A lower bound worked in full for CNNO with N1–O at 2.3 Å, (4e, 4o)

The model geometry is planar Cs, with these bond lengths in Å: N1–O 1.17; N1–N2 1.42; C–N2 1.19. Angles: O–N1–N2 114°, C–N2–N1 157°. Dihedral: O–N1–N2–C 180°. From there N1–O is set to 2.3 Å, the pieces moving rigidly. H is the Coulomb Hamiltonian of 4 electrons in the 4 natural orbitals of a ¹A′ CASSCF/STO-3G solution, with 12 inner orbitals (11 a′, 1 a″) kept full.

Orbitals (Cs labels; main atomic weights):
1 (a′): σ(N1–O); O 2p 50%, N1 2p 47%
2 (a″): π(N1–O); O 2p 50%, N1 2p 47%
3 (a″): π*(N1–O); O 2p 50%, N1 2p 47%
4 (a′): σ*(N1–O); O 2p 50%, N1 2p 47%

With E_pq = Σ_σ a†_pσ a_qσ, and leaving out the constant energy of the nuclei and inner orbitals, H = Σ h_pq E_pq + ½ Σ (pq|rs)(E_pq E_rs − δ_qr E_ps). The integrals below, rounded to whole millihartrees (mEh), define this finite model, whose lower bounds say nothing about the continuum. Those not related to them by permutation symmetry are zero.
h₁₁ = −1701, h₂₂ = −1649, h₃₃ = −1633, h₄₄ = −1626, h₁₄ = 95, h₂₃ = −99
(11|11) = 510, (22|22) = 503, (33|33) = 508, (44|44) = 532, (11|22) = 464, (11|33) = 465, (11|44) = 519, (22|33) = 505, (22|44) = 474, (33|44) = 475
(12|12) = 21, (13|13) = 20, (14|14) = 277, (23|23) = 288, (24|24) = 22, (34|34) = 22
(11|14) = −39, (11|23) = 35, (12|13) = 2, (12|24) = −3, (12|34) = −21, (13|24) = −21, (13|34) = −3, (14|22) = −36, (14|23) = −241, (14|33) = −37, (14|44) = −45, (22|23) = 43, (23|33) = 44, (23|44) = 41, (24|34) = 3

Enclose its lowest singlet energy E by a trial state and a certificate short enough to check.

Energy bounds are rounded outwards (lower ones down, upper ones up), and floors on eigenvalues are rounded down. Gaps come from the printed energies.

The determinant Φ with occupations |2200⟩ has E₀ = 2h₁₁ + 2h₂₂ + (11|11) + (22|22) + 4(11|22) − 2(12|12) = −3873. These orthogonal functions have its spin:
E₃₂²Φ/2, with coupling to Φ (23|23) = 288, lies −2h₂₂ + 2h₃₃ − (22|22) + (33|33) − 4(11|22) + 4(11|33) + 2(12|12) − 2(13|13) = 43 above it
E₄₁²Φ/2, with coupling to Φ (14|14) = 277, lies −2h₁₁ + 2h₄₄ − (11|11) + (44|44) − 4(11|22) + 4(22|44) + 2(12|12) − 2(24|24) = 210 above it
E₃₁²E₄₂²Φ/4, with coupling to Φ 0
E₃₁E₄₂Φ, with squared norm 4 and coupling to Φ 4(13|24) − 2(14|23) = 398
On Φ and these, H − E₀ has the lower triangle [0; 288, 43; 277, 0, 210; 0, 277, 288, 251; 398, 524, 524, 398, −384]. The coefficients 1, −1.19, −0.89, 0.65, 0.29 give E ≤ −3873 − 1890.5162/3.9671 ≤ −4349.54. Full CI, which is numerically exact, gives E ≤ −4368.718, so the correlation energy E₀ − E is 495.718 mEh.

On 4 electrons, H is a sum over pairs of K = (h + h′)/3 + v, where h and h′ act on the pair's two electrons and v is their repulsion. A singlet has on average 3 singlet and 3 triplet pairs. Each costs at least K's lowest eigenvalue for its spin (the D condition). The normalized pair 11 has 2×(−1701)/3 + 510 = −624.0, and 12 has (−1701 − 1649)/3 + 464 ± 21. Here are K's blocks, as rounded lower triangles, each with a floor on its eigenvalues that was proved by exact elimination.
Singlet 11, 14, 22, 23, 33, 44: [−624.0; −10.4, −313.0; 21.0, −4.2, −596.3; 2.8, −42.0, 14.1, −301.0; 20.0, −4.2, 288.0, 15.6, −580.7; 277.0, −18.9, 22.0, 4.2, 22.0, −552.0] ≥ −876.7
Singlet 12, 13, 24, 34: [−631.7; 4.0, −626.3; −7.3, −262.0, −595.7; −262.0, −8.3, 11.0, −589.3] ≥ −874.0
Triplet 12, 13, 24, 34: [−673.7; 0, −666.3; 1.3, 220.0, −639.7; 220.0, 2.3, 5.0, −633.3] ≥ −874.7
Triplet 14: −867.0
Triplet 23: −877.0
So E ≥ −3×876.7 − 3×877.0 = −5261.1, a gap of 180% of the correlation energy.

Holes give the Q condition. The full shell has the Fock elements F₁₁ = −1701 + 510 + 2×464 − 21 + 2×465 − 20 + 2×519 − 277 = 1387, F₂₂ = −1649 + 503 + 2×464 − 21 + 2×505 − 288 + 2×474 − 22 = 1409, F₃₃ = −1633 + 508 + 2×465 − 20 + 2×505 − 288 + 2×475 − 22 = 1435, F₄₄ = −1626 + 532 + 2×519 − 277 + 2×474 − 22 + 2×475 − 22 = 1521, F₁₄ = −129 and F₂₃ = 135, and the energy tr(h + F) = −857. Its 4 holes have −F for h and the same repulsion, and form 3 singlet and 3 triplet pairs.
Singlet 11, 14, 22, 23, 33, 44: [−414.7; 5.7, −173.3; 21.0, −4.2, −436.3; 2.8, −42.0, −2.8, −155.0; 20.0, −4.2, 288.0, −1.4, −448.7; 277.0, −2.8, 22.0, 4.2, 22.0, −482.0] ≥ −730.7
Singlet 12, 13, 24, 34: [−447.0; −8.0, −455.7; 4.0, −262.0, −480.7; −262.0, 3.0, −1.0, −488.3] ≥ −731.3
Triplet 12, 13, 24, 34: [−489.0; −12.0, −495.7; −10.0, 220.0, −524.7; 220.0, −9.0, −7.0, −532.3] ≥ −731.8
Triplet 14: at least −727.4
Triplet 23: −731.0
So E ≥ −857 − 3×731.3 − 3×731.8 = −5246.3, a gap of 177%.

Subtracting squares first does better. Let γ_pq = ⟨E_pq⟩ and Γ_pq,rs = Σ_στ ⟨a†_pσ a†_qτ a_sτ a_rσ⟩ = Γ_qp,sr = Γ_rs,pq in a real state, so that ⟨H⟩ = Σ h_pq γ_pq + ½ Σ (pr|qs) Γ_pq,rs. ‖B‖² is ⟨B†B⟩ summed over any spin components.
s₁ = ‖E₁₄ − 0.88E₂₃ − 0.82E₃₂ + 0.69E₄₁‖² = 0.4761γ₁₁ + 0.6724γ₂₂ + 0.7744γ₃₃ + γ₄₄ + 1.4761Γ₁₄,₄₁ + 1.4468Γ₂₃,₃₂ + 1.38Γ₁₁,₄₄ − 2.8544Γ₁₂,₄₃ − 2.8916Γ₁₃,₄₂ + 1.4432Γ₂₂,₃₃
s₂ = ‖E₁₄ + 0.99E₂₃ + 0.59E₃₂ + 0.51E₄₁‖² = 0.2601γ₁₁ + 0.3481γ₂₂ + 0.9801γ₃₃ + γ₄₄ + 1.2601Γ₁₄,₄₁ + 1.3282Γ₂₃,₃₂ + 1.02Γ₁₁,₄₄ + 2.1898Γ₁₂,₄₃ + 2.5818Γ₁₃,₄₂ + 1.1682Γ₂₂,₃₃

In ⟨H⟩ − 153.6s₁ − 0.5s₂, these coefficients change:
γ₁₁: −1701 − 0.4761×153.6 − 0.2601×0.5 ≈ −1774.26
γ₂₂: −1649 − 0.6724×153.6 − 0.3481×0.5 ≈ −1752.45
γ₃₃: −1633 − 0.7744×153.6 − 0.9801×0.5 ≈ −1752.44
γ₄₄: −1626 − 153.6 − 0.5 = −1780.1
Γ₁₄,₄₁: 277 − 1.4761×153.6 − 1.2601×0.5 ≈ 49.64
Γ₂₃,₃₂: 288 − 1.4468×153.6 − 1.3282×0.5 ≈ 65.11
Γ₁₁,₄₄: 277 − 1.38×153.6 − 1.02×0.5 ≈ 64.52
Γ₁₂,₄₃: −482 + 2.8544×153.6 − 2.1898×0.5 ≈ −44.66
Γ₁₃,₄₂: −482 + 2.8916×153.6 − 2.5818×0.5 ≈ −39.14
Γ₂₂,₃₃: 288 − 1.4432×153.6 − 1.1682×0.5 ≈ 65.74
Sharing each, unrounded, among its equal moments gives new integrals, and a new K.
Singlet 11, 14, 22, 23, 33, 44: [−672.84; −10.37, −616.15; 21.00, −4.24, −665.30; 2.83, −42.00, 14.14, −598.19; 20.00, −4.24, 65.74, 15.56, −660.29; 64.52, −18.86, 22.00, 4.24, 22.00, −654.73] ≥ −729.51
Singlet 12, 13, 24, 34: [−690.57; 4.00, −690.57; −7.33, −40.57, −681.52; −43.33, −8.33, 11.00, −680.51] ≥ −729.46
Triplet 12, 13, 24, 34: [−732.57; 0, −730.57; 1.33, −1.43, −725.52; 1.33, 2.33, 5.00, −724.51] ≥ −732.98
Triplet 14: at least −715.43
Triplet 23: at least −728.41
So E ≥ −3×729.51 − 3×732.98 = −4387.47, a gap of 3.8%, and with the short trial state −4387.47 ≤ E ≤ −4349.54.

What each square buys, with the weights optimized afresh each time:
square | E ≥ with those up to it | E ≥ with all but it
s₁ | −4388.4 | −5257
s₂ | −4387.4 | −4388.4

A semidefinite program over all squares of aa, a†a† and a†a (DQG) certifies −4371.34 (a gap of 0.53%, in 0.04 s). Adding T1 and T2′, the sums of two squares of cubic operators whose three-electron terms cancel, gives −4368.740 (a gap of 0.0044%, in 0.09 s).